A ground-state bootstrap for a spin-½ chain with XIZ, ZIX, XXZ, ZXX and Z terms

Each site n ∈ ℤ has a spin ½, with Pauli matrices Xₙ, Yₙ, Zₙ, and

H = Σₙ [−XₙZₙ₊₂ − ZₙXₙ₊₂ + XₙXₙ₊₁Zₙ₊₂ + ZₙXₙ₊₁Xₙ₊₂ + 0.25 Zₙ].

Without a trial state, bound ⟨Zₙ⟩ and the energy per site, e, in every translation-invariant ground state.

Bounds are rounded outwards (lower ones down, upper ones up). Widths and percentages come from the printed bounds.

A ground state is stationary and no local operator A can lower its energy, so ⟨[H, A]⟩ = 0 and ⟨A†[H, A]⟩ ≥ 0. Here

[H, Xₙ] = 2i(0.25Yₙ − Xₙ₋₂Yₙ − YₙXₙ₊₂ + Xₙ₋₂Xₙ₋₁Yₙ + YₙXₙ₊₁Xₙ₊₂),
[H, Yₙ] = 2i(−0.25Xₙ + Xₙ₋₂Xₙ − Zₙ₋₂Zₙ + XₙXₙ₊₂ − ZₙZₙ₊₂ − Xₙ₋₂Xₙ₋₁Xₙ + Zₙ₋₂Xₙ₋₁Zₙ + Xₙ₋₁ZₙZₙ₊₁ + Zₙ₋₁ZₙXₙ₊₁ − XₙXₙ₊₁Xₙ₊₂ + ZₙXₙ₊₁Zₙ₊₂),
[H, Zₙ] = 2i(Zₙ₋₂Yₙ + YₙZₙ₊₂ − Zₙ₋₂Xₙ₋₁Yₙ − Xₙ₋₁YₙZₙ₊₁ − Zₙ₋₁YₙXₙ₊₁ − YₙXₙ₊₁Zₙ₊₂).

A semidefinite program over locally translation-invariant density matrices on four spins gives only ⟨Zₙ⟩ ≥ −1. Each line adds one equation, or the real part of one inequality, rescaled and with its strings translated to the origin. It was picked for its gain and brevity, from up to 12 violated ones tried at that step. Its value at the previous optimum and the program's new bound follow.
- A = X₁Y₂: ⟨X₁X₂ − Y₁Y₂ − 4Z₁Z₂ + 4X₁X₃ − 4Z₁Z₃ − 4X₁X₂X₃ + 4Y₁Y₂X₃ + 4Z₁X₂Z₃ − 4X₁X₂X₄ + 4X₁Z₂Z₄ + 4X₁Y₃Y₄ + 4X₁X₂X₃X₄ − 4X₁X₂Y₃Y₄ − 4X₁Z₂X₃Z₄⟩ = 0 (was −8.00), and now ⟨Zₙ⟩ ≥ −0.846.
- A = Y₁Y₂ − iZ₁Y₂: ⟨13Z₁ − 2X₁Z₂ − 8Z₁X₂ + 28X₁Z₃ + 28Z₁X₃ − 4X₁X₂Z₃ − 12Z₁X₂X₃ + 8X₁X₂Z₄ + 8X₁Z₂X₄ − 8X₁X₂X₃Z₄ − 8X₁Z₂X₃X₄⟩ ≥ 0 (was −12.69), and now ⟨Zₙ⟩ ≥ −0.828.
- A = Z₁Y₂: ⟨3Z₁X₂ + 4X₁Z₂X₃ + 4Y₁Y₂Z₃ − 4Z₁Z₂Z₃ + 4Z₁X₂X₄ − 4Z₁Z₂Z₄ + 4Z₁Y₃Y₄ − 4Z₁X₂X₃X₄ − 4Z₁X₂Y₃Y₄ + 4Z₁Z₂X₃Z₄⟩ = 0 (was 9.27), and now ⟨Zₙ⟩ ≥ −0.761.
- A = Z₁Y₂ − iZ₁Z₂: ⟨15Z₁ − 8X₁Z₂ + 20X₁Z₃ + 12Z₁X₃ − 4X₁X₂Z₃ − 20Z₁X₂X₃ + 8Z₁X₃X₄ − 8Z₁X₂X₃X₄⟩ ≥ 0 (was −3.70), and now ⟨Zₙ⟩ ≥ −0.742.

Starting afresh from ⟨Zₙ⟩ ≤ 1:
- A = X₁Y₂: ⟨X₁X₂ − Y₁Y₂ − 4Z₁Z₂ + 4X₁X₃ − 4Z₁Z₃ − 4X₁X₂X₃ + 4Y₁Y₂X₃ + 4Z₁X₂Z₃ − 4X₁X₂X₄ + 4X₁Z₂Z₄ + 4X₁Y₃Y₄ + 4X₁X₂X₃X₄ − 4X₁X₂Y₃Y₄ − 4X₁Z₂X₃Z₄⟩ = 0 (was −8.00), and now ⟨Zₙ⟩ ≤ 0.846.
- A = Y₁ − Y₂: ⟨Z₁ − 8X₁Z₃ − 8Z₁X₃ + 12X₁X₂Z₃ − 8X₁Z₂X₃ + 12Z₁X₂X₃ + 8Z₁Z₂Z₃⟩ ≤ 0 (was 13.26), and now ⟨Zₙ⟩ ≤ 0.832.
- A = Y₁: ⟨X₁ − 8X₁X₃ + 8Z₁Z₃ + 8X₁X₂X₃ − 4X₁Z₂Z₃ − 8Z₁X₂Z₃ − 4Z₁Z₂X₃⟩ = 0 (was −2.81), and now ⟨Zₙ⟩ ≤ 0.810.
- A = Y₁Z₂: ⟨3X₁Z₂ + 4X₁Z₂X₃ + 4Z₁Y₂Y₃ − 4Z₁Z₂Z₃ + 4Y₁Y₂Z₄ + 4X₁X₃Z₄ − 4Z₁Z₃Z₄ − 4X₁X₂X₃Z₄ − 4Y₁Y₂X₃Z₄ + 4Z₁X₂Z₃Z₄⟩ = 0 (was −1.50), and now ⟨Zₙ⟩ ≤ 0.795.

Starting afresh from e ≤ 2.778:
- A = Y₁ − 2Y₁X₂: ⟨9Z₁ − 20Z₁X₂ − 72X₁Z₃ − 72Z₁X₃ + 60X₁X₂Z₃ + 92Z₁X₂X₃ + 16X₁Z₃X₄ + 16Z₁X₃X₄ − 16X₁X₂Z₃X₄ − 16Z₁X₂X₃X₄⟩ ≤ 0 (was 230.19), and now e ≤ 0.586.
- A = 2Y₁ + Y₁X₂: ⟨3Z₁ + 10Z₁X₂ − 14X₁Z₃ − 14Z₁X₃ + 20X₁X₂Z₃ + 24Z₁X₂X₃ − 8X₁Z₃X₄ − 8Z₁X₃X₄ + 8X₁X₂Z₃X₄ + 8Z₁X₂X₃X₄⟩ ≤ 0 (was 28.01), and now e ≤ 0.279.
- A = X₁Z₂ − 2iY₁Z₂: ⟨32X₁ − 5Z₁ − 16X₁X₂ + 56X₁Z₃ + 56Z₁X₃ − 60X₁X₂Z₃ − 20Z₁X₂X₃ + 16Z₁Z₂X₃ + 16Z₁X₂Z₄ − 16Z₁X₂X₃Z₄⟩ ≥ 4 (was −45.12), and now e ≤ 0.161.

The state may be averaged over complex conjugation and over the Pauli strings that commute with H, which settles many equations. With the remaining ones that fit the window (for single strings A within it), and the inequalities of all A on k adjacent spins, the bounds are as follows. Widths are those of e, relative to the estimate |e| ≈ 2.23263 from the trial state below.

spins | k | equations | ⟨Zₙ⟩ | e | width / |e| | time
3 | 1 | 1 | −0.850 to 0.923 | −2.896 to 0.001 | 130% | 0.09 s
4 | 2 | 5 | −0.683 to 0.755 | −2.778 to −0.038 | 123% | 0.2 s
5 | 3 | 22 | −0.639 to 0.448 | −2.2916 to −0.866 | 64% | 2 s
6 | 3 | 92 | −0.595 to 0.382 | −2.267 to −0.911 | 61% | 31 s

A matrix-product state of bond dimension 32 has ⟨Zₙ⟩ = −0.5602 and proves e ≤ −2.23263. On five spins:

conditions | ⟨Zₙ⟩
equations only | −0.699 to 0.699
equations, k = 1 | −0.683 to 0.698
equations, k = 2 | −0.659 to 0.668
equations, k = 3 | −0.639 to 0.448
e ≤ −2.23263 only | −0.652 to −0.353
equations, k = 3, e ≤ −2.23263 | −0.603 to −0.440

The interval from commutators, of width 1.087, is 3.6 times wider than the one from the trial energy, of width 0.299. On five spins positivity alone gives e ≥ −2.2993, and commutators raise that to −2.2916, closing about 12% of its gap to −2.23263. Without a trial state, the best bounds are −0.595 ≤ ⟨Zₙ⟩ ≤ 0.382 and −2.267 ≤ e ≤ −0.911. They come from the first table's row for six spins. The programs' certificates are not printed.